Heat-bath dynamics of a lattice gas with excluded distances

Each site of an infinite chain is empty (0) or holds a particle (1). There may be no pair of particles at distance 3. A configuration's weight has a factor 1/3 for each particle and 3 for each pair of particles at distance 2. At rate 1 each site is redrawn given all the others. Bound the generator's gap Δ in equilibrium.

All bounds are rounded outwards (lower ones down, upper ones up). The percentage width comes from the printed bounds, as does the percentage after “at least”, which is rounded down.

Minus the generator is H = Σhᵢ, with projectors hᵢ = 1 − (conditional average over site i). In each context, with a dot for that site, the odds of 0:1 are
3:1 in 000·000 000·100 001·000 001·100
1:1 in 000·010 000·110 010·000 011·000
1:3 in 010·010
Elsewhere its value is forced.
The moves connect all fillings of 4 or more sites, so only constants are invariant.

Path coupling gives Δ ≥ κ if a one-site difference between two copies always heals faster, by κ, than it spreads. It spreads to a neighbour at the difference of that neighbour's two flip rates. The worst contexts, one for each net rate:
context | healing rate | spreading rates at offsets −3,−2,−1,1,2,3 | net
000000·000011 | 1 | 1/4, 1/4, 0, 0, 0, 0 | 1/2
000000·000001 | 1 | 1/4, 1/4, 0, 0, 1/4, 0 | 1/4
000000·000000 | 1 | 1/4, 1/4, 0, 0, 1/4, 1/4 | 0
000001·000010 | 1 | 1/2, 1/4, 0, 0, 0, 1/2 | −1/4
010001·100010 | 1 | 3/4, 0, 0, 0, 0, 3/4 | −1/2
So it fails.

H² is H plus anticommutators, and only nearby ones can be negative. They obey {hᵢ,hⱼ} ≥ −c(hᵢ + hⱼ), with c the largest canonical correlation below 1 between the two sites, given the rest. The leading cases at each distance, one for each nonzero value:
context | joint weights | c²
000·0·000 | [[3,1], [1,1]] | 2²/(4·2·4·2) = 1/16
000·00·000 | [[3,1], [1,0]] | 1²/(4·1·4·1) = 1/16
000·00·010 | [[3,3], [1,0]] | 3²/(6·1·4·3) = 1/8
000·10·010 | [[3,9], [1,0]] | 9²/(12·1·4·9) = 3/16
000·11·000 | [[1,1], [1,0]] | 1²/(2·1·2·1) = 1/4
So c ≤ 0, 1/4 and 1/2 at distances 1, 2 and 3: H² ≥ (1 − 2Σc)H has coefficient −1/2 and fails.

The transfer matrix on 000, 001, 010, 011, 100, 101, 110, 111 is [[3,1,0,0,0,0,0,0], [0,0,3,1,0,0,0,0], [0,0,0,0,3,3,0,0], [0,0,0,0,0,0,3,3], [3,0,0,0,0,0,0,0], [0,0,3,0,0,0,0,0], [0,0,0,0,3,0,0,0], [0,0,0,0,0,0,3,0]]/3. From 9x⁸ − 9x⁷ − 9x⁶ + 9x⁵ − 3x⁴ − x³ − x² + x + 1 = 0 its top eigenvalue is 1.354, with left vector (1, 0.2463, 0.4006, 0.06065, 0.3535, 0.2960, 0.07791, 0.04481) and right (1, 1.061, 1.202, 0.7012, 0.7388, 0.8879, 0.5458, 0.4033). Unrounded, these give P(0000) = 0.31176, P(0001) = 0.11022, P(0010) = 0.09227, P(0011) = 0.01795, P(0100) = 0.09227, P(0101) = 0.11090, P(0110) = 0.01032, P(0111) = 0.00762, P(1000) = 0.11022, P(1010) = 0.11090, P(1100) = 0.01795, P(1110) = 0.00762.

Upper bounds. A test function Σₓe^(ikx)uₓ gives Δ ≤ f/S, its Dirichlet form over its variance, per site. Below, [w] is 1 where the string w occurs and 0 elsewhere. For u = [0] at k = π, f sums probability × rate × |change|² over one direction of each move that contributes: (1→0)11 0.00762 × 1/2 × 1; 0(1→0)10 0.0103 × 3/4 × 1; 00(1→0)00 0.0419 × 3/4 × 1; 00(1→0)01 0.0504 × 1/2 × 1; 10(1→0)00 0.0504 × 1/2 × 1; 10(1→0)01 0.0605 × 1/4 × 1; 1(1→0)1 0.00762 × 3/4 × 1; 01(1→0)0 0.0103 × 3/4 × 1; 11(1→0) 0.00762 × 1/2 × 1. S is the Fourier sum of the covariances at all distances, and both come from unrounded values. The best few distinct bounds from each length of string, with k the best multiple of π/2 or π/3 for each u:
u | mean | covariance at distance 0, 1, … | k | S | f | Δ ≤
[0] | 0.753 | 0.186, −0.0353, 0.0577 | π | 0.837 | 0.126 | 0.151
[00] | 0.532 | 0.249, 0.139, 0.0285 | 0 | 0.543 | 0.411 | 0.757
[01] | 0.221 | 0.172, −0.0489, 0.0620 | π | 0.847 | 0.149 | 0.176
[010] | 0.203 | 0.162, −0.0413, 0.0696 | π | 0.8197 | 0.1353 | 0.166
[101] | 0.111 | 0.0986, −0.0123, 0.0482 | π | 0.4156 | 0.1166 | 0.281
[0101] | 0.111 | 0.0986, −0.0123, 0.0482, −0.0123 | π | 0.4156 | 0.1166 | 0.281
Optimizing u on 4, 5, 6, 7, 9 sites (4, 6, 9, 18, 50 parameters, 0.08 s) gives Δ ≤ 0.151, 0.150, 0.150, 0.147, 0.147 at k = π.

Lower bounds. Let εₘ be the least nonzero level of m consecutive terms with the worst fixed boundary. Terms more than 3 apart commute, so their products are ≥ 0, and ‖h‖ ≤ 1. Squaring the block and adding its translates, as Knabe did, then gives Δ ≥ (mεₘ − 3²)/(m − 3), which no length below makes positive. A semidefinite program also finds a γ for which H² − γH splits into positive m-term pieces and positive distant products, so Δ ≥ γ.
m | largest matrix | εₘ ≥ | that boundary | unknowns in the program | γ | seconds
4 | 12 | 1/2 | 010…010 | 109 | none | 0.08
5 | 18 | 0.4762 | 001…100 | 341 | none | 0.1
6 | 27 | 0.3876 | 010…010 | 974 | none | 0.5
7 | 45 | 0.3484 | 000…000 | 2660 | 0.122 | 6
8 | 75 | 0.3088 | 000…000 | 7198 | 0.124 | 80
9 | 125 | 0.2842 | 000…000 | – | not run | 0.2

So 0.124 ≤ Δ ≤ 0.147, a width of 16% of the upper bound. The level ε₉ exceeds Δ by at least 93%.